Ground state of 5 logarithmic charges on the interval (−1, 1) beside 3 fixed charges

5 classical unit charges move on the interval (−1, 1), with the pair energy −ln|x − x′|. Each also has the energy U(x) = −2 ln|x + 1| − 3 ln|x| − 5 ln|x − 1|, from a charge 2 fixed at −1, a charge 3 fixed at 0 and a charge 5 fixed at 1. Find the lowest energy E₀, and how many charges lie on each side of 0.

Bounds, including the cost of any other n, are rounded outwards (lower ones down, upper ones up). Gaps come from the printed bounds.

With the order fixed, and the number n of charges left of 0, every term is convex, so the energy lies above its tangent plane and a stationary point is that sector's minimum. Following Stieltjes, let y = Π(x − x_i). The force on x_i from the other mobile charges is y″/(2y′), and must equal U′ = −2/(x + 1) − 3/x − 5/(x − 1). So (x³ − x)y″ + (20x² + 6x − 6)y′ vanishes at all 5 zeros of y, and is a multiple of y. The leading power fixes the factor as 120x + λ, with λ still free.

Moving 120xy to the left leaves a tridiagonal eigenvalue problem for λ:
1 ↦ −120x
x ↦ −100x² + 6x − 6
x² ↦ −78x³ + 12x² − 14x
x³ ↦ −54x⁴ + 18x³ − 24x²
x⁴ ↦ −28x⁵ + 24x⁴ − 36x³
x⁵ ↦ 30x⁵ − 50x⁴
The leading minors of λ minus this matrix, by the three-term recursion, are
λ
λ² − 6λ − 720
λ³ − 18λ² − 2048λ + 8640
λ⁴ − 36λ³ − 3596λ² + 56736λ + 1192320
λ⁵ − 60λ⁴ − 4676λ³ + 178032λ² + 3811968λ − 45411840
λ⁶ − 90λ⁵ − 4276λ⁴ + 368712λ³ + 3505408λ² − 239201280λ − 306892800

The last has 6 real roots. Each gives a y with a different n, as isolating its zeros in interval arithmetic shows, so every sector is covered. Σx and E use the unrounded zeros.
λ | Σx | zeros | n | E, at least
−57.113 | −3.111 | −0.91, −0.795, −0.647, −0.474, −0.285 | 5 | 21.4129
−29.004 | −2.107 | −0.897, −0.763, −0.59, −0.382, 0.524 | 4 | 18.144788
−1.263 | −1.117 | −0.879, −0.719, −0.503, 0.375, 0.609 | 3 | 18.4091
27.479 | −0.09 | −0.851, −0.644, 0.273, 0.468, 0.663 | 2 | 22.1294
58.261 | 1.009 | −0.797, 0.203, 0.365, 0.534, 0.704 | 1 | 29.4840
91.64 | 2.201 | 0.155, 0.288, 0.434, 0.586, 0.738 | 0 | 40.8627
Each sector attains its E, so 18.144788 ≤ E₀ ≤ 18.144789, with n = 4. Any other n costs at least 0.26 more. For n = 4, y ≈ x⁵ + 2.107x⁴ + 1.143x³ − 0.2841x² − 0.3907x − 0.08082.

Cluster bounds, for comparison. Averaging over all subsets of m charges, E is 20/(m(m − 1)) times the mean energy of a subset in the weaker field tU, with t = (m − 1)/4. The same equation gives a subset's minimum. The last column is the gap per pair, relative to the unit coupling.
m | t | best positions | minimum | factor | lower bound | gap
2 | 1/4 | −0.793, 0.512 | 1.15756 | 10 | 11.575 | 66%
3 | 1/2 | −0.857, −0.541, 0.52 | 4.41811 | 10/3 | 14.727 | 34%
4 | 3/4 | −0.883, −0.693, −0.437, 0.523 | 10.05042 | 5/3 | 16.750 | 14%